Raising a lower bound with dressed operators: one C–H σ bond and one C–O σ bond of 1,2-dioxetane with its C1–O4 bond stretched to 2.00 Å

1,2-dioxetane (C₂H₄O₂, SMILES C1COO1, with its heavy atoms numbered from the left), with its C1–O4 bond stretched from 1.44 to 2.00 Å. Bond lengths in Å: C1–H5 1.08. We keep 4 electrons in 4 localized RHF/6-31G* orbitals, and freeze the other 28. Filled in the mean field: 1 = σ(C1–O4), 2 = σ(C1–H5). Empty: 3 = σ*(C1–O4), 4 = σ*(C1–H5).

Let a_p and b_p remove an up and a down electron from orbital p, and E_pq = a_p†a_q + b_p†b_q. Then H = Σ h_pq E_pq + ½ Σ (pq|rs) (E_pq E_rs − δ_qr E_ps) is defined by these rounded integrals, with h_pq = h_qp and (pq|rs) = (qp|rs) = (rs|pq). Any others are set to zero. That can drop small repulsion integrals, apart from their mean field, which we add to h. With that and the rounding, this H is only a model of the active space. Energies are in millihartree.
h11 = −1797, h22 = −2109, h33 = −1546, h44 = −1160, h12 = −61, h13 = −61, h14 = −18, h23 = −60, h24 = −96, h34 = −32
(11|11) = 644, (11|22) = 314, (11|33) = 481, (11|44) = 304, (22|22) = 719, (22|33) = 453, (22|44) = 651, (33|33) = 547, (33|44) = 437, (44|44) = 647
(12|12) = 9, (13|13) = 153, (14|14) = 6, (23|23) = 34, (24|24) = 157, (34|34) = 24
(11|12) = 15, (11|13) = −129, (11|23) = 28, (11|24) = 45, (11|34) = 18, (22|13) = 104, (22|14) = 11, (22|23) = 5, (22|24) = 11, (22|34) = 3, (33|12) = 9, (33|13) = 38, (33|14) = 3, (33|23) = 14, (33|24) = 102, (33|34) = 7, (44|13) = 98, (44|14) = 10, (44|23) = 4, (44|24) = −18
(12|13) = 2, (12|14) = 6, (12|23) = 17, (12|24) = 4, (12|34) = 12, (13|14) = 6, (13|23) = −2, (13|24) = 37, (13|34) = −3, (14|23) = 11, (14|24) = −4, (14|34) = 11, (23|34) = 25

E₀ is the lowest energy of this finite-basis H for N↑ = 2 up and N↓ = 2 down electrons. Write u_p = a_p†a_p and d_p = b_p†b_p for the occupations. ⟨H⟩ is linear in the moments, the expectation values of normal-ordered products, which make up the reduced density matrices (RDMs). As H is real, we can take the state to be real, so that a product and its adjoint have the same moment. We also average every state over exchanging up and down, so that ⟨d1⟩ = ⟨u1⟩ and so on. Minimizing ⟨H⟩ over all values of the moments that meet a chosen set of necessary conditions is a semidefinite program, and gives a lower bound (the variational 2-RDM method, or bootstrap).

The N-representability conditions that we impose are:
- Sum rules: ⟨(N↑ − 2)X⟩ = ⟨(N↓ − 2)X⟩ = 0, where X is 1, a_p†a_q or b_p†b_q.
- The square O†O has ⟨O†O⟩ ≥ 0 for every real combination O of the operators in a chosen basis, so that their moment matrix ⟨A†B⟩ is positive semidefinite. It has a block for each way of changing N↑ and N↓, up to exchanging them: a†a (with b†b and 1), a†b, aa, ba, a†a†, a†b†, a and a†. Complete blocks give the P (pair), Q (hole pair) and G (particle–hole) conditions.

For a cubic operator O, the three-body terms cancel in the anticommutator {O†, O} = O†O + OO†, which we take as its square. So ⟨{O†, O}⟩ ≥ 0 is one more condition on the same moments (Erdahl). Cubic operators in the basis get blocks of their own, with entries ⟨{A†, B}⟩. The blocks are a†aa (with b†ba) and b†aa, which if complete give the T2 condition, and aaa and baa, which give T1.

This H is small enough to diagonalize, so we do that first. To make a trial state, we take the main kets of the exact lowest state, and optimize and round their amplitudes. This trial state, which we don't normalize, gives an upper bound. In its kets, pq creates the singlet pair a_p†b_q† + a_q†b_p†, and pp creates a_p†b_p†.
ψ = 500|11 22⟩ − 93|22 33⟩ − 43|11 44⟩ + 30|13 22⟩ − 13|13 24⟩ − 11|11 33⟩ − 8|14 23⟩ + 8|33 44⟩ − 7|12 33⟩ + 5|24 33⟩ − 3|11 24⟩ − 3|13 44⟩ − 3|22 34⟩ − 2|12 44⟩
Its energy is U ≈ −5256.396, and its correlation energy, counted from its first ket, is 45. The orbitals hold 1.92, 1.98, 0.08 and 0.02 electrons. By the gap we mean U minus the lower bound, and by a gain or loss a rise or fall of the lower bound. We also use E₀ to judge our progress and decide when to stop.

We start with every linear and quadratic operator in the basis. The bound is then −5258.220.

The solver's cost grows with the size of the moment matrix, so here we add dressed operators: fixed combinations of up to 8 terms, each of which takes only one row. To find candidates, we take the matrix that each cubic block would have if it were complete, as 1 − θ times its value at the minimizer plus θ times its value in ψ. We search it for small submatrices with a negative eigenvalue, and round the lowest eigenvectors of the most promising. There are three ways to use each: imposing only its own square, adding it to the basis as one operator, so that it can mix with the others in its block, and adding each of its terms separately. Each way includes the one before. At each step we try each candidate as one operator, and keep the one that gains most. Afterwards we compare the three ways for the winner and a random sample of the others. Choices are made before rounding, and ties or very near ties are broken arbitrarily. Gains, losses and computed bounds follow from the rounded gaps, so a very small gain or loss shows as zero. Moments, matrix entries, weights and other diagnostics are each rounded from unrounded values, so they can disagree in the last digits, or show as zero when small. Numbers are computed in floating point unless they are called proved. Proved bounds are rounded outwards, and the windows between them come from the printed numbers, as do percentages. By the minimizer we mean the optimal moments, taken near their analytic centre if they aren't unique.

The dual solution is a certificate: it writes ⟨H⟩ as the bound plus nonnegative terms, such as weighted squares. A term's slack is its value in ψ, so the slacks add up to the gap and show where the bound, or ψ, falls short. In a tight certificate, an operator's square can therefore have a large weight only if the operator nearly annihilates ψ. A certificate's split into squares isn't unique, so squares that we quote in different places can come from different splits. If a square averages to −v at the minimizer, forcing it up to zero should raise the bound by about kv²/2, where k is its stiffness. A new operator often gains more than that, since it allows other squares too. One extra solve gives the stiffness of every square: 1/k = gᵀ(∇²Φ)⁻¹g, where g is the gradient of that average with respect to the independent moments, and Φ = −μ Σ log det is the interior-point solver's barrier, summed over the blocks and scalar inequalities, at the central path's point with μ = gap/200.

Step 1. The gap is 1.824. We try 16 candidates, and show 5.
Slack in each block or other part of the certificate, leaving out any that rounds to zero: a†a 1.16, a†b 0.15, aa 0.06, ba 0.14, a†a† 0.06, a†b† 0.25.
Terms with most slack, taking at most one from each block: the square of u1 + d1 + 0.97 u3 − 2.03 + … with weight 44 has 0.57.
The off-diagonal moments that lower the minimizer's energy most, relative to ψ, are ⟨a2†b2†b4a4⟩ = −0.090 (−0.085 in ψ; coefficient 314 in ⟨H⟩, counting every term with this moment), ⟨d1a1†a3⟩ = 0.0593 (0.0577 in ψ; coefficient −516 in ⟨H⟩) and ⟨a1†b2†b4a3⟩ = −0.030 (−0.024 in ψ; coefficient 148 in ⟨H⟩).
The minimizer has ⟨a1†b4†b3a2⟩ = −0.0064 (−0.0041 in ψ; coefficient 48 in ⟨H⟩) and ⟨u4⟩ = 0.0094 (0.0085 in ψ). For A = b1a4a2, B = b1a3a1 and C = b2a3a2,
⟨{A†, A}⟩ = 1 − ⟨u1⟩ − ⟨u2⟩ − ⟨u4⟩ + ⟨u1d2⟩ + ⟨u1d4⟩ + ⟨u2u4⟩ = 0.0003
⟨{A†, B}⟩ = ⟨a1†a3†a4a2⟩ = 0, ⟨{B†, B}⟩ = 1 − 2⟨u1⟩ − ⟨u3⟩ + ⟨u1u3⟩ + ⟨u1d1⟩ + ⟨u1d3⟩ = 0.0001
⟨{A†, C}⟩ = ⟨a1†b4†b3a2⟩ = −0.0064, ⟨{B†, C}⟩ = ⟨a1†b1†b2a2⟩ = 0.0042, ⟨{C†, C}⟩ = 1 − 2⟨u2⟩ − ⟨u3⟩ + ⟨u2u3⟩ + ⟨u2d2⟩ + ⟨u2d3⟩ = 0.043
So O = A − 0.8B + 0.2C has ⟨{O†, O}⟩ = −0.0018, against 0.00026 in ψ.
θ | O | ⟨{O†, O}⟩ | in ψ | k | kv²/2 | gain from its square | as one operator | as separate terms
0.7 | a4†a3a1 − 0.3 b3†b4a1 + 0.2 b2†b1a1 + 0.06 b1†b4a3 − 0.05 a4†a3a2 − 0.05 d3a2 + 0.03 b2†b3a3 | −0.0020 | 0.00021 | 470000 | 0.94 | 0.669 | 0.669 | 0.731
0.7 | a4†a3a1 − 0.3 b3†b4a1 + 0.1 b2†b1a1 + 0.06 b1†b4a3 − 0.05 a4†a3a2 | −0.0018 | 0.00024 | 540000 | 0.87 | 0.669 | 0.669 | 0.693
0 | b1†a4a1 − 0.9 b2†a4a2 − 0.6 b1†a3a1 + 0.6 b1†a3a2 + 0.06 b1†a4a3 + 0.05 b3†a2a1 | −0.0046 | 0.0011 | 43000 | 0.45 | 0.407 | 0.407 | 0.529
0.7 | b1†a4a1 − 0.9 b1†a3a1 − 0.9 b2†a4a2 + 0.4 b1†a3a2 + 0.4 b2†a3a2 + 0.06 b1†a4a3 + 0.04 b4†a2a1 | −0.0059 | 0.00042 | 26000 | 0.45 | 0.397 | 0.397 | 0.616
0 | b1a4a2 − 0.8 b1a3a1 + 0.2 b2a3a2 | −0.0018 | 0.00026 | 400000 | 0.65 | 0.510 | 0.510 | 0.671
We keep a4†a3a1 − 0.3 b3†b4a1 + 0.1 b2†b1a1 + 0.06 b1†b4a3 − 0.05 a4†a3a2. To see why b3†b4a1 and b1†b4a3 go together, note that (b3†b4a1)†|22 33⟩ = −(b1†b4a3)†|11 22⟩. These kets have amplitudes −93 and 500 in ψ, so they cancel in the adjoint of b3†b4a1 − 0.19 b1†b4a3. Its square averages to 0.0074 in ψ, against 0.041 for b3†b4a1 alone.

Step 2. The gap is 1.155. We try 16 candidates, and show 5.
The minimizer has ⟨a1†b1†b2a2⟩ = 0.0053 (0.0039 in ψ; coefficient 18 in ⟨H⟩). For A = b2†a3a1 and B = b1†a3a2,
⟨{A†, A}⟩ = ⟨u2⟩ + ⟨u1u3⟩ − ⟨u1d2⟩ − ⟨u2d3⟩ = 0.00008
⟨{A†, B}⟩ = −⟨a1†b1†b2a2⟩ = −0.0053, ⟨{B†, B}⟩ = ⟨u1⟩ − ⟨u1d2⟩ − ⟨u1d3⟩ + ⟨u2u3⟩ = 0.038
So O = A + 0.1B has ⟨{O†, O}⟩ = −0.00060, against 0.00012 in ψ.
θ | O | ⟨{O†, O}⟩ | in ψ | k | kv²/2 | gain from its square | as one operator | as separate terms
0 | b3†b4a3 + 0.6 a2†a3a1 + 0.3 b1†b2a3 − 0.1 a1†a3a2 − 0.1 b4†b3a3 − 0.06 b1†b4a3 | −0.0017 | 0.00076 | 66000 | 0.10 | 0.083 | 0.087 | 0.128
0 | b3†b4a3 + 0.6 a2†a3a1 + 0.3 b1†b2a3 − 0.06 b1†b4a3 | −0.0011 | 0.0011 | 36000 | 0.022 | 0.017 | 0.017 | 0.039
0 | b2†a3a2 + 0.9 b1†a4a2 − 0.9 b3†a3a1 + 0.7 b2†a2a1 − 0.6 b1†a3a1 + 0.4 b2†a4a1 + 0.4 b4†a4a1 | −0.0065 | 0.0010 | 13000 | 0.27 | 0.177 | 0.177 | 0.329
0 | b2†a3a1 + 0.1 b1†a3a2 | −0.00060 | 0.00012 | 830000 | 0.15 | 0.095 | 0.095 | 0.102
0.7 | b3a4a2 + 0.8 b2a4a1 + 0.7 b2a4a3 + 0.6 b1a4a2 − 0.5 b1a3a1 + 0.2 b2a3a2 + 0.01 b4a4a3 | −0.0044 | 0.00041 | 18000 | 0.17 | 0.100 | 0.100 | 0.305
We keep b2†a3a2 + 0.9 b1†a4a2 − 0.9 b3†a3a1 + 0.7 b2†a2a1 − 0.6 b1†a3a1 + 0.4 b2†a4a1 + 0.4 b4†a4a1. Since b1†a4a2 takes an electron from the nearly empty σ*(C1–H5), and its adjoint puts an electron into the nearly full σ(C1–H5), both nearly annihilate ψ, and its square averages to only 0.0005 there.

Step 3. The gap is 0.978. We try 16 candidates, and show 5.
Slack by part: a†a 0.50, a†b 0.04, aa 0.02, ba 0.11, a†a† 0.02, a†b† 0.12, a†aa 0.11, b†aa 0.06.
The minimizer has ⟨d2a1†a3⟩ = 0.0476 (0.0462 in ψ; coefficient 416 in ⟨H⟩). For A = b1†b4a2, B = b3†b4a2, C = b1†b2a2 and D = b2†b4a1,
⟨{A†, A}⟩ = ⟨u1⟩ − ⟨u1u4⟩ − ⟨u1d2⟩ + ⟨u2d4⟩ = 0.00032
⟨{A†, B}⟩ = ⟨a1†a3⟩ − ⟨u4a1†a3⟩ − ⟨d2a1†a3⟩ = 0.00012, ⟨{B†, B}⟩ = ⟨u3⟩ − ⟨u2d3⟩ + ⟨u2d4⟩ − ⟨u3u4⟩ = 0.0020
⟨{A†, C}⟩ = −⟨u1a2†a4⟩ + ⟨d2a2†a4⟩ = −0.0035, ⟨{B†, C}⟩ = ⟨a1†a4†a3a2⟩ = −0.0081, ⟨{C†, C}⟩ = ⟨u1⟩ − ⟨u1u2⟩ − ⟨u1d2⟩ + ⟨u2d2⟩ = 0.042
⟨{A†, D}⟩ = −⟨a1†b1†b2a2⟩ = −0.0043, ⟨{B†, D}⟩ = −⟨a1†b3†b2a2⟩ = −0.0014, ⟨{C†, D}⟩ = 0, ⟨{D†, D}⟩ = ⟨u2⟩ − ⟨u1d2⟩ + ⟨u1d4⟩ − ⟨u2u4⟩ = 0.042
So O = A + 0.6B + 0.2C + 0.1D has ⟨{O†, O}⟩ = −0.0011, against 0.00046 in ψ.
θ | O | ⟨{O†, O}⟩ | in ψ | k | kv²/2 | gain from its square | as one operator | as separate terms
0 | b1†b4a2 + 0.6 b3†b4a2 + 0.2 b1†b2a2 + 0.1 b2†b4a1 | −0.0011 | 0.00046 | 98000 | 0.059 | 0.045 | 0.057 | 0.078
0.7 | b1†b4a2 + 0.4 b3†b4a2 + 0.13 b2†b4a1 + 0.1 b1†b2a2 − 0.01 a3†a2a1 + 0.01 a4†a2a1 − 0.01 b1†b4a4 | −0.0010 | 0.00010 | 200000 | 0.10 | 0.062 | 0.071 | 0.099
0.7 | b1†b4a2 + 0.4 b3†b4a2 + 0.13 b1†b2a2 + 0.1 b2†b4a1 + 0.01 a4†a2a1 | −0.00091 | 0.00017 | 210000 | 0.087 | 0.058 | 0.071 | 0.090
0 | b4†a4a1 − 0.8 b3†a3a1 − 0.6 b2†a3a2 + 0.4 b3†a4a2 + 0.3 b4†a3a2 − 0.04 b2†a4a3 | −0.0028 | 0.00052 | 40000 | 0.16 | 0.127 | 0.127 | 0.236
0.7 | b2†a3a1 − 0.3 b1†a4a2 − 0.02 b3†a2a1 | −0.00064 | 0.000014 | 1000000 | 0.20 | 0.161 | 0.195 | 0.257
We keep b2†a3a1 − 0.3 b1†a4a2 − 0.02 b3†a2a1. Note that b2†a3a1|11 33⟩ = −b3†a2a1|11 22⟩. These kets have amplitudes −11 and 500 in ψ, so they cancel in b2†a3a1 − 0.022 b3†a2a1. Its square averages to 0.000034 in ψ, against 0.00049 for b2†a3a1 alone.

Step 4. The gap is 0.783. We try 14 candidates, and show 4.
The minimizer has ⟨a1†b4†b3a2⟩ = −0.0058 (−0.0041 in ψ; coefficient 48 in ⟨H⟩) and ⟨u3d3⟩ = 0.0348 (0.0341 in ψ). For A = b3†a3a1, B = b2†a3a2 and C = b4†a3a2,
⟨{A†, A}⟩ = ⟨u3⟩ + ⟨u1u3⟩ − ⟨u1d3⟩ − ⟨u3d3⟩ = 0.00048
⟨{A†, B}⟩ = −⟨a1†b2†b3a2⟩ = 0.0000, ⟨{B†, B}⟩ = ⟨u2⟩ + ⟨u2u3⟩ − ⟨u2d2⟩ − ⟨u2d3⟩ = 0.0016
⟨{A†, C}⟩ = −⟨a1†b4†b3a2⟩ = 0.0058, ⟨{B†, C}⟩ = ⟨a2†a4⟩ − ⟨d2a2†a4⟩ − ⟨d3a2†a4⟩ = 0.0049, ⟨{C†, C}⟩ = ⟨u4⟩ + ⟨u2u3⟩ − ⟨u2d4⟩ − ⟨u3d4⟩ = 0.043
So O = A + 0.4B − 0.2C has ⟨{O†, O}⟩ = −0.00065, against 0.00045 in ψ.
θ | O | ⟨{O†, O}⟩ | in ψ | k | kv²/2 | gain from its square | as one operator | as separate terms
0.7 | b2†b3a2 − 0.3 b2†b1a2 + 0.1 b2†b4a1 − 0.1 b4†b3a2 + 0.015 a3†a2a1 − 0.01 a4†a2a1 | −0.00067 | 0.00016 | 280000 | 0.063 | 0.042 | 0.042 | 0.065
0 | b3†a3a1 − 0.9 b4†a4a1 + 0.5 b2†a3a2 + 0.4 b4†a4a3 − 0.3 b4†a3a2 + 0.03 b2†a4a3 | −0.0026 | 0.00045 | 25000 | 0.085 | 0.087 | 0.088 | 0.164
0.7 | b1†a3a1 − b2†a3a2 + 0.9 b2†a2a1 − 0.3 b2†a4a1 + 0.1 b1†a3a2 + 0.05 b3†a2a1 − 0.02 b4†a2a1 − 0.01 b2†a4a3 | −0.0029 | 0.00009 | 17000 | 0.071 | 0.084 | 0.095 | 0.267
0 | b3†a3a1 + 0.4 b2†a3a2 − 0.2 b4†a3a2 | −0.00065 | 0.00045 | 160000 | 0.034 | 0.038 | 0.042 | 0.057
We keep b1†a3a1 − b2†a3a2 + 0.9 b2†a2a1 − 0.3 b2†a4a1 + 0.1 b1†a3a2 + 0.05 b3†a2a1 − 0.02 b4†a2a1 − 0.01 b2†a4a3.

Step 5. The gap is 0.688. We try 16 candidates, and show 5.
Terms with most slack: the square of a1†a3 + b1†b3 − 0.42 u1 + 0.77 + … with weight 141 has 0.15; the square of b2†a3a2 − 0.71 b3†a3a1 − 0.69 b1†a3a1 + 0.63 b2†a3a1 + … with weight 124 has 0.09; the square of a4†a3a1 − 0.3 b3†b4a1 + 0.1 b2†b1a1 + 0.06 b1†b4a3 + … with weight 322 has 0.08.
The minimizer has ⟨a1†a2⟩ = 0.0042 (0.0029 in ψ; coefficient −244 in ⟨H⟩) and ⟨a1†b3†b2a4⟩ = −0.0006 (−0.0002 in ψ; coefficient 44 in ⟨H⟩). For A = b1†a4a2, B = b4†a4a3, C = b2†a4a2 and D = b4†a3a2,
⟨{A†, A}⟩ = ⟨u1⟩ − ⟨u1d2⟩ − ⟨u1d4⟩ + ⟨u2u4⟩ = 0.00022
⟨{A†, B}⟩ = −⟨a1†b3†b2a4⟩ = 0.00056, ⟨{B†, B}⟩ = ⟨u4⟩ + ⟨u3u4⟩ − ⟨u3d4⟩ − ⟨u4d4⟩ = 0.00056
⟨{A†, C}⟩ = ⟨a1†a2⟩ − ⟨d2a1†a2⟩ − ⟨d4a1†a2⟩ = 0.00057, ⟨{B†, C}⟩ = −⟨a2†b3†b2a4⟩ = 0.00010, ⟨{C†, C}⟩ = ⟨u2⟩ + ⟨u2u4⟩ − ⟨u2d2⟩ − ⟨u2d4⟩ = 0.0007
⟨{A†, D}⟩ = −⟨a1†b3†b4a4⟩ = 0.0002, ⟨{B†, D}⟩ = −⟨u3a2†a4⟩ + ⟨d4a2†a4⟩ = 0.0041, ⟨{C†, D}⟩ = −⟨a2†b3†b4a4⟩ = −0.0006, ⟨{D†, D}⟩ = ⟨u4⟩ + ⟨u2u3⟩ − ⟨u2d4⟩ − ⟨u3d4⟩ = 0.043
So O = A − 0.8B − 0.4C + 0.1D has ⟨{O†, O}⟩ = −0.00074, against 0.00024 in ψ.
θ | O | ⟨{O†, O}⟩ | in ψ | k | kv²/2 | gain from its square | as one operator | as separate terms
0 | b3†a4a3 − 0.5 b1†a4a1 + 0.5 b3†a3a2 − 0.4 b1†a4a2 − 0.3 b1†a3a2 + 0.3 b2†a3a1 − 0.08 b1†a4a3 | −0.0013 | 0.00018 | 110000 | 0.093 | 0.070 | 0.097 | 0.299
0 | b3†a4a3 − 0.1 b1†a3a2 − 0.06 b1†a4a3 | −0.00046 | 0.00012 | 640000 | 0.068 | 0.046 | 0.057 | 0.100
0 | b1†a4a2 − 0.8 b4†a4a3 − 0.4 b2†a4a2 + 0.1 b4†a3a2 | −0.00074 | 0.00024 | 160000 | 0.044 | 0.033 | 0.056 | 0.135
0 | b3a2a1 − 0.1 b1a4a1 − 0.06 b1a2a1 | −0.00046 | 0.00012 | 640000 | 0.068 | 0.046 | 0.046 | 0.051
0 | b1a3a1 + 0.8 b4a2a1 − 0.4 b2a3a1 − 0.1 b4a4a1 | −0.00074 | 0.00024 | 160000 | 0.044 | 0.033 | 0.033 | 0.040
We keep b3†a4a3 − 0.5 b1†a4a1 + 0.5 b3†a3a2 − 0.4 b1†a4a2 − 0.3 b1†a3a2 + 0.3 b2†a3a1 − 0.08 b1†a4a3. Note that (b3†a4a3)†|13 22⟩ = (b1†a4a3)†|11 22⟩. These kets have amplitudes 30 and 500 in ψ, so they cancel in the adjoint of b3†a4a3 − 0.06 b1†a4a3. Its square averages to 0.00020 in ψ, against 0.0036 for b3†a4a3 alone.

Step 6. The gap is 0.591. We try 14 candidates, and show 4.
θ | O | ⟨{O†, O}⟩ | in ψ | k | kv²/2 | gain from its square | as one operator | as separate terms
0.7 | b1†b4a2 + 0.12 b2†b4a1 + 0.06 b1†b2a2 + 0.05 b3†b4a4 + 0.01 a4†a2a1 + 0.01 b2†b4a3 − 0.006 a3†a2a1 − 0.004 b1†b4a4 | −0.00028 | 0.000026 | 680000 | 0.027 | 0.017 | 0.020 | 0.025
0 | b2†a2a1 − 0.9 b3†a3a1 − 0.6 b1†a3a1 + 0.4 b3†a4a2 + 0.3 b4†a3a1 − 0.02 b2†a4a3 | −0.0013 | 0.00014 | 96000 | 0.081 | 0.050 | 0.076 | 0.207
0.7 | b2†a2a1 − 0.6 b3†a3a1 − 0.06 b2†a4a1 | −0.00056 | 0.000024 | 300000 | 0.047 | 0.034 | 0.085 | 0.137
0 | b2a4a3 + 0.9 b3a4a2 + 0.6 b1a4a2 − 0.4 b3a3a1 − 0.3 b4a4a2 − 0.02 b2a2a1 | −0.0013 | 0.00014 | 96000 | 0.081 | 0.050 | 0.050 | 0.072
We keep b2†a2a1 − 0.6 b3†a3a1 − 0.06 b2†a4a1.

Step 7. The gap is 0.506. We try 15 candidates, and show 5.
Slack by part: a†a 0.24, a†b 0.05, aa 0.01, ba 0.05, a†a† 0.01, a†b† 0.02, a†aa 0.06, b†aa 0.07.
Terms with most slack: the square of a2†a4 + b2†b4 + 0.18 u3 − 0.23 + … with weight 364 has 0.09; the square of a4†a3a1 − 0.3 b3†b4a1 + 0.1 b2†b1a1 + 0.06 b1†b4a3 + … with weight 262 has 0.06; the square of b2†a3a2 − 0.87 b1†a3a1 + 0.63 b3†a4a3 + 0.54 b2†a3a1 + … with weight 132 has 0.045.
For A = b1a4a2 and B = b2a4a1,
⟨{A†, A}⟩ = 1 − ⟨u1⟩ − ⟨u2⟩ − ⟨u4⟩ + ⟨u1d2⟩ + ⟨u1d4⟩ + ⟨u2u4⟩ = 0.00059
⟨{A†, B}⟩ = ⟨a1†b2†b1a2⟩ = 0.00114, ⟨{B†, B}⟩ = 1 − ⟨u1⟩ − ⟨u2⟩ − ⟨u4⟩ + ⟨u1u4⟩ + ⟨u1d2⟩ + ⟨u2d4⟩ = 0.00164
So O = A − 0.6B has ⟨{O†, O}⟩ = −0.00019, against 0.000079 in ψ.
θ | O | ⟨{O†, O}⟩ | in ψ | k | kv²/2 | gain from its square | as one operator | as separate terms
0 | b4†a4a1 − b4†a4a3 − 0.9 b1†a3a1 − 0.9 b3†a3a1 − 0.7 b2†a3a2 + 0.3 b4†a3a2 | −0.0032 | 0.00086 | 7500 | 0.038 | 0.043 | 0.058 | 0.244
0.7 | b3†a3a1 − b4†a4a1 + 0.9 b4†a4a3 − 0.3 b4†a3a2 + 0.02 b2†a4a3 + 0.01 b1†a4a3 − 0.01 b4†a2a1 | −0.0020 | 0.00010 | 12000 | 0.024 | 0.024 | 0.073 | 0.166
0.7 | b1†a3a1 + 0.7 b2†a3a2 + 0.7 b4†a4a3 − 0.5 b1†a4a2 − 0.1 b4†a3a2 | −0.0011 | 0.00004 | 81000 | 0.049 | 0.052 | 0.083 | 0.219
0 | b4a2a1 − 0.8 b4a3a2 − 0.8 b3a4a2 − 0.3 b4a4a1 | −0.0012 | 0.00061 | 18000 | 0.013 | 0.011 | 0.011 | 0.018
0 | b1a4a2 − 0.6 b2a4a1 | −0.00019 | 0.000079 | 610000 | 0.011 | 0.009 | 0.009 | 0.009
We keep b1†a3a1 + 0.7 b2†a3a2 + 0.7 b4†a4a3 − 0.5 b1†a4a2 − 0.1 b4†a3a2.

Step 8. The gap is 0.423. We try 14 candidates, and show 5.
The minimizer has ⟨a1†b4†b3a4⟩ = −0.0003 (0.0002 in ψ; coefficient 44 in ⟨H⟩) and ⟨d1a2†a4⟩ = −0.0047 (−0.0056 in ψ; coefficient 180 in ⟨H⟩). For A = b1†a4a2, B = b1†a3a1, C = b4†a4a1 and D = b2†a4a1,
⟨{A†, A}⟩ = ⟨u1⟩ − ⟨u1d2⟩ − ⟨u1d4⟩ + ⟨u2u4⟩ = 0.00036
⟨{A†, B}⟩ = ⟨a1†a3†a4a2⟩ = −0.00017, ⟨{B†, B}⟩ = ⟨u1⟩ + ⟨u1u3⟩ − ⟨u1d1⟩ − ⟨u1d3⟩ = 0.00057
⟨{A†, C}⟩ = −⟨a1†b1†b4a2⟩ = 0.00028, ⟨{B†, C}⟩ = −⟨a1†b4†b3a4⟩ = 0.00029, ⟨{C†, C}⟩ = ⟨u4⟩ + ⟨u1u4⟩ − ⟨u1d4⟩ − ⟨u4d4⟩ = 0.0014
⟨{A†, D}⟩ = −⟨a1†b1†b2a2⟩ = −0.00421, ⟨{B†, D}⟩ = −⟨a1†b4†b3a2⟩ = 0.0031, ⟨{C†, D}⟩ = ⟨a2†a4⟩ − ⟨d1a2†a4⟩ − ⟨d4a2†a4⟩ = −0.0045, ⟨{D†, D}⟩ = ⟨u2⟩ + ⟨u1u4⟩ − ⟨u1d2⟩ − ⟨u2d4⟩ = 0.0431
So O = A − 0.8B + 0.6C + 0.2D has ⟨{O†, O}⟩ = −0.00047, against 0.00028 in ψ.
θ | O | ⟨{O†, O}⟩ | in ψ | k | kv²/2 | gain from its square | as one operator | as separate terms
0 | b2†b3a2 − 0.1 b4†b3a2 − 0.1 b4†b3a4 + 0.07 b2†b4a1 − 0.07 b2†b1a4 + 0.015 a3†a2a1 | −0.000094 | 0.00022 | 300000 | 0.001 | 0.002 | 0.002 | 0.002
0 | b3†a3a1 − b4†a4a1 + 0.9 b1†a3a1 + 0.9 b2†a3a2 − 0.3 b4†a3a2 | −0.0024 | 0.00087 | 17000 | 0.049 | 0.058 | 0.108 | 0.200
0 | b1†a4a2 − 0.8 b1†a3a1 + 0.6 b4†a4a1 + 0.2 b2†a4a1 | −0.00047 | 0.00028 | 130000 | 0.014 | 0.018 | 0.085 | 0.155
0.7 | b3a4a2 + 0.8 b4a3a2 − 0.6 b2a4a1 − 0.5 b4a2a1 + 0.4 b1a4a2 + 0.2 b4a4a1 − 0.02 b2a2a1 − 0.01 b1a2a1 | −0.0019 | 0.00018 | 37000 | 0.067 | 0.082 | 0.082 | 0.106
0.7 | b3a4a2 − 0.9 b4a2a1 + 0.4 b4a3a2 + 0.2 b4a4a1 − 0.01 b2a2a1 | −0.0012 | 0.00015 | 94000 | 0.068 | 0.074 | 0.074 | 0.078
We keep b3†a3a1 − b4†a4a1 + 0.9 b1†a3a1 + 0.9 b2†a3a2 − 0.3 b4†a3a2.

Step 9. The gap is 0.315. We try 15 candidates, and show 6.
Slack by part: a†a 0.140, a†b 0.019, aa 0.010, ba 0.011, a†a† 0.010, a†b† 0.040, b†aa 0.085.
Terms with most slack: the square of a2†a4 + b2†b4 + 0.56 a1†a3 + 0.56 b1†b3 + … with weight 183 has 0.06; the square of b2†a3a2 − 0.91 b1†a3a1 − 0.61 b3†a3a1 + 0.32 b2†a4a1 + … with weight 257 has 0.043; the square of a1†b1† − 0.64 a2†b2† + 0.22 a1†b2† + 0.22 a2†b1† + … with weight 134 has 0.022.
The minimizer has ⟨u3⟩ = 0.0391 (0.0386 in ψ) and ⟨a1†b3†b2a4⟩ = −0.00047 (−0.00021 in ψ; coefficient 44 in ⟨H⟩). For A = b1a3a1, B = b4a2a1, C = b2a4a1 and D = b2a3a2,
⟨{A†, A}⟩ = 1 − 2⟨u1⟩ − ⟨u3⟩ + ⟨u1u3⟩ + ⟨u1d1⟩ + ⟨u1d3⟩ = 0.00046
⟨{A†, B}⟩ = ⟨a1†b3†b2a4⟩ = −0.00047, ⟨{B†, B}⟩ = 1 − ⟨u1⟩ − ⟨u2⟩ − ⟨u4⟩ + ⟨u1u2⟩ + ⟨u1d4⟩ + ⟨u2d4⟩ = 0.00046
⟨{A†, C}⟩ = ⟨a1†b3†b4a2⟩ = −0.00027, ⟨{B†, C}⟩ = ⟨a2†b4†b2a4⟩ = 0.00063, ⟨{C†, C}⟩ = 1 − ⟨u1⟩ − ⟨u2⟩ − ⟨u4⟩ + ⟨u1u4⟩ + ⟨u1d2⟩ + ⟨u2d4⟩ = 0.0015
⟨{A†, D}⟩ = ⟨a1†b1†b2a2⟩ = 0.0042, ⟨{B†, D}⟩ = −⟨a1†b4†b2a3⟩ = −0.0021, ⟨{C†, D}⟩ = ⟨a1†a4†a3a2⟩ = −0.0061, ⟨{D†, D}⟩ = 1 − 2⟨u2⟩ − ⟨u3⟩ + ⟨u2u3⟩ + ⟨u2d2⟩ + ⟨u2d3⟩ = 0.044
So O = A + 0.7B − 0.6C − 0.1D has ⟨{O†, O}⟩ = −0.00048, against 0.00018 in ψ.
θ | O | ⟨{O†, O}⟩ | in ψ | k | kv²/2 | gain from its square | as one operator | as separate terms
0 | b1†a4a2 + 0.6 b2†a3a2 − 0.4 b4†a4a3 + 0.3 b1†a4a1 + 0.3 b3†a4a3 + 0.3 b4†a4a1 + 0.2 b2†a4a1 | −0.00074 | 0.00013 | 140000 | 0.038 | 0.032 | 0.046 | 0.135
0 | b1†a4a2 − 0.7 b4†a4a3 + 0.6 b2†a3a2 + 0.1 b2†a4a1 | −0.00050 | 0.00018 | 130000 | 0.016 | 0.013 | 0.022 | 0.095
0.7 | b4†a3a1 − 0.6 b1†a2a1 + 0.6 b3†a3a2 − 0.5 b3†a3a1 + 0.37 b3†a4a1 − 0.06 b1†a4a3 − 0.01 b2†a4a3 | −0.00093 | 0.000029 | 84000 | 0.036 | 0.034 | 0.040 | 0.153
0 | b2†a3a1 + 0.7 b1†a4a1 + 0.7 b3†a4a3 + 0.2 b1†a3a2 | −0.00063 | 0.000083 | 96000 | 0.019 | 0.017 | 0.047 | 0.083
0 | b1a3a1 − 0.6 b2a4a1 + 0.4 b4a2a1 − 0.3 b3a2a1 − 0.3 b1a3a2 − 0.3 b4a3a2 − 0.2 b2a3a2 | −0.00074 | 0.00013 | 140000 | 0.038 | 0.032 | 0.032 | 0.040
0 | b1a3a1 + 0.7 b4a2a1 − 0.6 b2a4a1 − 0.1 b2a3a2 | −0.00048 | 0.00018 | 130000 | 0.015 | 0.013 | 0.013 | 0.025
We keep b2†a3a1 + 0.7 b1†a4a1 + 0.7 b3†a4a3 + 0.2 b1†a3a2. Since b2†a3a1 puts an electron into the nearly full σ(C1–H5), and its adjoint puts an electron into the nearly full σ(C1–O4), both nearly annihilate ψ, and its square averages to only 0.0005 there.

Step 10. The gap is 0.268. We try 14 candidates, and show 6.
The minimizer has ⟨u2a1†a3⟩ = 0.0460 (0.0464 in ψ; coefficient 348 in ⟨H⟩) and ⟨u1a2†a4⟩ = −0.0058 (−0.0066 in ψ; coefficient 156 in ⟨H⟩). For A = b4a2a1, B = b4a3a1, C = b4a3a2 and D = b4a4a1,
⟨{A†, A}⟩ = 1 − ⟨u1⟩ − ⟨u2⟩ − ⟨u4⟩ + ⟨u1u2⟩ + ⟨u1d4⟩ + ⟨u2d4⟩ = 0.00037
⟨{A†, B}⟩ = −⟨a2†a3⟩ + ⟨u1a2†a3⟩ + ⟨d4a2†a3⟩ = 0.00015, ⟨{B†, B}⟩ = 1 − ⟨u1⟩ − ⟨u3⟩ − ⟨u4⟩ + ⟨u1u3⟩ + ⟨u1d4⟩ + ⟨u3d4⟩ = 0.0005
⟨{A†, C}⟩ = ⟨a1†a3⟩ − ⟨u2a1†a3⟩ − ⟨d4a1†a3⟩ = −0.00023, ⟨{B†, C}⟩ = −⟨a1†a2⟩ + ⟨u3a1†a2⟩ + ⟨d4a1†a2⟩ = 0.00010, ⟨{C†, C}⟩ = 1 − ⟨u2⟩ − ⟨u3⟩ − ⟨u4⟩ + ⟨u2u3⟩ + ⟨u2d4⟩ + ⟨u3d4⟩ = 0.0015
⟨{A†, D}⟩ = −⟨a2†a4⟩ + ⟨u1a2†a4⟩ + ⟨d4a2†a4⟩ = 0.00370, ⟨{B†, D}⟩ = −⟨a3†a4⟩ + ⟨u1a3†a4⟩ + ⟨d4a3†a4⟩ = −0.0011, ⟨{C†, D}⟩ = ⟨a1†a4†a3a2⟩ = −0.0063, ⟨{D†, D}⟩ = 1 − ⟨u1⟩ − 2⟨u4⟩ + ⟨u1u4⟩ + ⟨u1d4⟩ + ⟨u4d4⟩ = 0.0435
So O = A − 0.4B − 0.4C − 0.16D has ⟨{O†, O}⟩ = −0.00023, against 0.00016 in ψ.
θ | O | ⟨{O†, O}⟩ | in ψ | k | kv²/2 | gain from its square | as one operator | as separate terms
0 | b1†b4a2 − 0.2 b2†b4a2 + 0.2 b3†b4a2 + 0.1 b1†b2a2 + 0.1 b2†b4a1 + 0.03 b3†b4a4 + 0.006 a4†a2a1 | −0.000025 | 0.00010 | 1500000 | <0.001 | 0.001 | 0.001 | 0.001
0 | b4†a4a2 + 0.9 b4†a4a3 − 0.7 b3†a4a3 − 0.6 b1†a4a2 + 0.6 b2†a4a2 − 0.2 b3†a4a1 − 0.1 b4†a3a2 + 0.05 b1†a4a3 | −0.00075 | 0.00024 | 38000 | 0.011 | 0.012 | 0.035 | 0.124
0 | b4†a4a3 + 0.7 b4†a4a2 − 0.4 b4†a4a1 − 0.2 b4†a3a2 − 0.05 b3†a4a1 | −0.00027 | 0.00028 | 150000 | 0.005 | 0.006 | 0.030 | 0.067
0 | b4a2a1 − 0.7 b4a3a1 − 0.4 b4a3a2 − 0.2 b4a4a1 − 0.05 b3a3a2 | −0.00027 | 0.00028 | 150000 | 0.005 | 0.006 | 0.006 | 0.013
0 | b4a2a1 − 0.4 b4a3a1 − 0.4 b4a3a2 − 0.16 b4a4a1 | −0.00023 | 0.00016 | 370000 | 0.010 | 0.011 | 0.011 | 0.013
0 | b4a2a1 − 0.6 b4a3a1 − 0.4 b4a3a2 − 0.3 b4a4a2 − 0.2 b4a4a1 | −0.00031 | 0.00019 | 180000 | 0.009 | 0.010 | 0.010 | 0.015
We keep b4†a4a2 + 0.9 b4†a4a3 − 0.7 b3†a4a3 − 0.6 b1†a4a2 + 0.6 b2†a4a2 − 0.2 b3†a4a1 − 0.1 b4†a3a2 + 0.05 b1†a4a3.

Step 11. The gap is 0.233. We try 12 candidates, and show 5.
θ | O | ⟨{O†, O}⟩ | in ψ | k | kv²/2 | gain from its square | as one operator | as separate terms
0 | b1†a4a1 − b3†a4a3 − 0.9 b1†a2a1 + 0.45 b1†a3a2 + 0.11 b1†a4a3 | −0.00049 | 0.00030 | 71000 | 0.009 | 0.008 | 0.032 | 0.066
0.7 | b2†a4a2 + 0.9 b1†a2a1 − 0.5 b2†a3a2 + 0.4 b4†a4a2 − 0.2 b1†a3a2 + 0.2 b3†a3a1 + 0.04 b3†a2a1 − 0.02 b4†a2a1 | −0.00053 | 0.000012 | 150000 | 0.021 | 0.022 | 0.028 | 0.097
0 | b3†a3a2 − 0.8 b3†a4a3 + 0.7 b1†a2a1 + 0.4 b3†a4a1 + 0.1 b3†a2a1 | −0.00029 | 0.00015 | 170000 | 0.007 | 0.007 | 0.022 | 0.067
0 | b3a2a1 + b3a3a1 − b1a3a2 + 0.7 b1a4a3 − 0.4 b1a4a1 − 0.13 b1a2a1 + 0.02 b2a2a1 | −0.00093 | 0.00024 | 26000 | 0.011 | 0.011 | 0.011 | 0.017
0.7 | b2a3a1 − 0.9 b1a4a3 + 0.5 b2a4a1 + 0.4 b4a3a1 + 0.2 b1a4a1 + 0.2 b3a4a2 − 0.04 b3a4a3 + 0.02 b4a4a3 | −0.00053 | 0.000012 | 150000 | 0.021 | 0.022 | 0.022 | 0.026
We keep b1†a4a1 − b3†a4a3 − 0.9 b1†a2a1 + 0.45 b1†a3a2 + 0.11 b1†a4a3. Note that (b1†a4a1)†|13 22⟩ = −(b1†a4a3)†|11 22⟩. These kets have amplitudes 30 and 500 in ψ, so they cancel in the adjoint of b1†a4a1 + 0.06 b1†a4a3. Its square averages to 0.0015 in ψ, against 0.0049 for b1†a4a1 alone.

Step 12. The gap is 0.201. We try 12 candidates, and show 4.
The minimizer has ⟨d1a1†a3⟩ = 0.0609 (0.0577 in ψ; coefficient −516 in ⟨H⟩). For A = b2†a4a2, B = b1†a4a1 and C = b1†a4a3,
⟨{A†, A}⟩ = ⟨u2⟩ + ⟨u2u4⟩ − ⟨u2d2⟩ − ⟨u2d4⟩ = 0.00060
⟨{A†, B}⟩ = −⟨a1†b2†b1a2⟩ = −0.000953, ⟨{B†, B}⟩ = ⟨u1⟩ + ⟨u1u4⟩ − ⟨u1d1⟩ − ⟨u1d4⟩ = 0.00512
⟨{A†, C}⟩ = −⟨a1†b2†b3a2⟩ = 0.0003, ⟨{B†, C}⟩ = −⟨d1a1†a3⟩ + ⟨u4a1†a3⟩ = −0.0609, ⟨{C†, C}⟩ = ⟨u1⟩ − ⟨u1d3⟩ − ⟨u1d4⟩ + ⟨u3u4⟩ = 0.949
So O = A + 0.72B + 0.05C has ⟨{O†, O}⟩ = −0.00010, against 0.000082 in ψ.
θ | O | ⟨{O†, O}⟩ | in ψ | k | kv²/2 | gain from its square | as one operator | as separate terms
0.7 | b4†a3a1 + 0.6 b3†a4a3 + 0.28 b3†a4a1 + 0.23 b3†a3a2 − 0.1 b1†a3a2 − 0.08 b1†a4a3 − 0.06 b4†a3a2 − 0.005 b2†a4a3 | −0.00027 | 0.000028 | 330000 | 0.012 | 0.012 | 0.017 | 0.080
0 | b2†a4a2 + 0.72 b1†a4a1 + 0.05 b1†a4a3 | −0.00010 | 0.000082 | 850000 | 0.004 | 0.004 | 0.022 | 0.035
0 | b1†a4a2 − 0.7 b2†a2a1 + 0.5 b2†a3a2 + 0.4 b3†a4a2 + 0.2 b2†a4a1 | −0.00018 | 0.000066 | 350000 | 0.006 | 0.005 | 0.010 | 0.062
0 | b2a3a1 − 0.72 b1a3a2 − 0.05 b1a2a1 | −0.00011 | 0.000082 | 850000 | 0.005 | 0.004 | 0.004 | 0.007
We keep b2†a4a2 + 0.72 b1†a4a1 + 0.05 b1†a4a3.

Step 13. The gap is 0.179. We try 6 candidates, and show 5.
Slack by part: a†a 0.082, a†b 0.014, aa 0.002, ba 0.011, a†a† 0.002, a†b† 0.026, b†aa 0.042.
θ | O | ⟨{O†, O}⟩ | in ψ | k | kv²/2 | gain from its square | as one operator | as separate terms
0 | b4†a3a1 − 0.8 b1†a4a1 − 0.5 b2†a3a2 + 0.31 b3†a4a1 + 0.3 b3†a3a2 − 0.26 b1†a3a2 − 0.1 b1†a4a3 − 0.02 b4†a2a1 | −0.00020 | 0.000046 | 160000 | 0.003 | 0.003 | 0.016 | 0.059
0 | b1†a4a2 − 0.5 b2†a2a1 + 0.4 b1†a4a1 + 0.4 b3†a4a3 + 0.1 b2†a4a1 | −0.000089 | 0.000074 | 790000 | 0.003 | 0.003 | 0.013 | 0.044
0 | b4a4a2 + 0.8 b1a3a2 + 0.5 b2a4a1 − 0.31 b3a3a2 − 0.3 b3a4a1 + 0.26 b1a4a1 + 0.1 b1a2a1 + 0.02 b4a4a3 | −0.00020 | 0.000046 | 160000 | 0.003 | 0.003 | 0.003 | 0.006
0 | b4a4a2 − 0.7 b3a2a1 − 0.3 b3a4a1 − 0.3 b3a3a2 + 0.13 b1a4a1 + 0.09 b1a2a1 + 0.05 b4a4a1 | −0.00015 | 0.000036 | 240000 | 0.003 | 0.003 | 0.003 | 0.004
0 | b1a3a1 + 0.5 b2a4a3 − 0.4 b3a2a1 − 0.4 b1a3a2 − 0.1 b2a3a2 | −0.000089 | 0.000074 | 790000 | 0.003 | 0.003 | 0.003 | 0.004
We keep b4†a3a1 − 0.8 b1†a4a1 − 0.5 b2†a3a2 + 0.31 b3†a4a1 + 0.3 b3†a3a2 − 0.26 b1†a3a2 − 0.1 b1†a4a3 − 0.02 b4†a2a1. Note that b2†a3a2|13 24⟩ = b4†a2a1|11 22⟩. These kets have amplitudes −13 and 500 in ψ, so they cancel in b2†a3a2 + 0.026 b4†a2a1. Its square averages to 0.0010 in ψ, against 0.0016 for b2†a3a2 alone.

Step 14. The gap is 0.163. We try 6 candidates, and show 4.
Terms with most slack: the square of a2†a4 + b2†b4 + 0.33 a1†a3 + 0.33 b1†b3 + … with weight 251 has 0.055; the square of b1†a3a1 + 0.91 b3†a4a3 + 0.57 b2†a3a1 + 0.55 b1†a2a1 + … with weight 123 has 0.016; the square of a1†b1† + 0.19 a2†b2† + 0.17 a3†b3† − 0.16 a1†b3† + … with weight 623 has 0.015.
θ | O | ⟨{O†, O}⟩ | in ψ | k | kv²/2 | gain from its square | as one operator | as separate terms
0 | b1†a4a2 − 0.8 b2†a2a1 + 0.6 b4†a4a1 + 0.2 b2†a4a1 − 0.1 b1†a2a1 + 0.1 b1†a4a1 + 0.1 b4†a3a2 | −0.00015 | 0.000044 | 380000 | 0.004 | 0.004 | 0.013 | 0.042
0 | b1†a4a2 + 0.9 b4†a4a1 + 0.2 b2†a4a1 + 0.13 b1†a4a1 + 0.12 b4†a3a2 | −0.000082 | 0.000088 | 610000 | 0.002 | 0.002 | 0.008 | 0.037
0 | b2†a2a1 − 0.6 b1†a4a2 − 0.13 b2†a4a1 + 0.1 b1†a2a1 − 0.05 b4†a3a2 | −0.000068 | 0.000016 | 1600000 | 0.004 | 0.004 | 0.011 | 0.036
0 | b1a3a1 + 0.8 b2a4a3 − 0.6 b4a3a2 − 0.2 b2a3a2 − 0.1 b4a4a1 − 0.1 b1a3a2 + 0.1 b1a4a3 | −0.00015 | 0.000044 | 380000 | 0.004 | 0.004 | 0.004 | 0.007
We keep b1†a4a2 − 0.8 b2†a2a1 + 0.6 b4†a4a1 + 0.2 b2†a4a1 − 0.1 b1†a2a1 + 0.1 b1†a4a1 + 0.1 b4†a3a2.

With 14 dressed operators, the bound is −5256.546 and the gap is 0.150. We stop here, because our limited search finds no candidate that gains much, though a wider one might. The operators' squares alone would leave a gap of 0.599, and their separate terms (28 operators) would leave 0.107.
For comparison, a greedy search with up to 14 plain operators picks these, with the gap after each: b1†a3a1, b1†a4a2 and b2†a4a1 → 1.153; b4†a2a1 → 1.053; b3†a2a1 → 0.964; b2†a3a2, b3†a3a1 and b4†a4a1 → 0.669; b2†a3a1 → 0.524; b2†a2a1 → 0.411; b4†a3a2 → 0.342; b4†a3a1 → 0.317; b4†a4a2 → 0.283; b1†a2a1 → 0.250.

Completing every cubic block would leave a gap of 0.029.

The sum-of-squares certificate for the conditions that we chose, rounded to rational numbers and verified in exact arithmetic, proves E₀ ≥ −5256.547. These are some of its main squares:
weight | operator | slack
662 | a1†b1† + 0.17 a3†b3† − 0.15 a1†b3† − 0.15 a3†b1† + … | 0.018
513 | b2†b4 + 0.16 a1†a3 + 0.15 b1†b3 + 0.09 a4†a2 + … | 0.032
513 | a2†a4 + 0.16 b1†b3 + 0.15 a1†a3 + 0.09 b4†b2 + … | 0.031
402 | b4a4 + 0.1 b3a3 − 0.1 b4a3 − 0.1 b3a4 + … | 0.005
315 | a2†b4 + 0.25 a1†b1 + 0.22 a2†b2 + 0.19 a1†b3 + … | 0.009
122 | b3a3 + 0.22 b3a1 + 0.22 b1a3 + 0.18 b4a2 + … | 0.003

With the trial state, we have proved −5256.547 ≤ E₀ ≤ −5256.396, a window of 0.151, or 0.34% of ψ's correlation energy. Our earlier diagonalization gave E₀ ≈ −5256.425, so the lower bound is off by 0.122 and the upper by 0.029.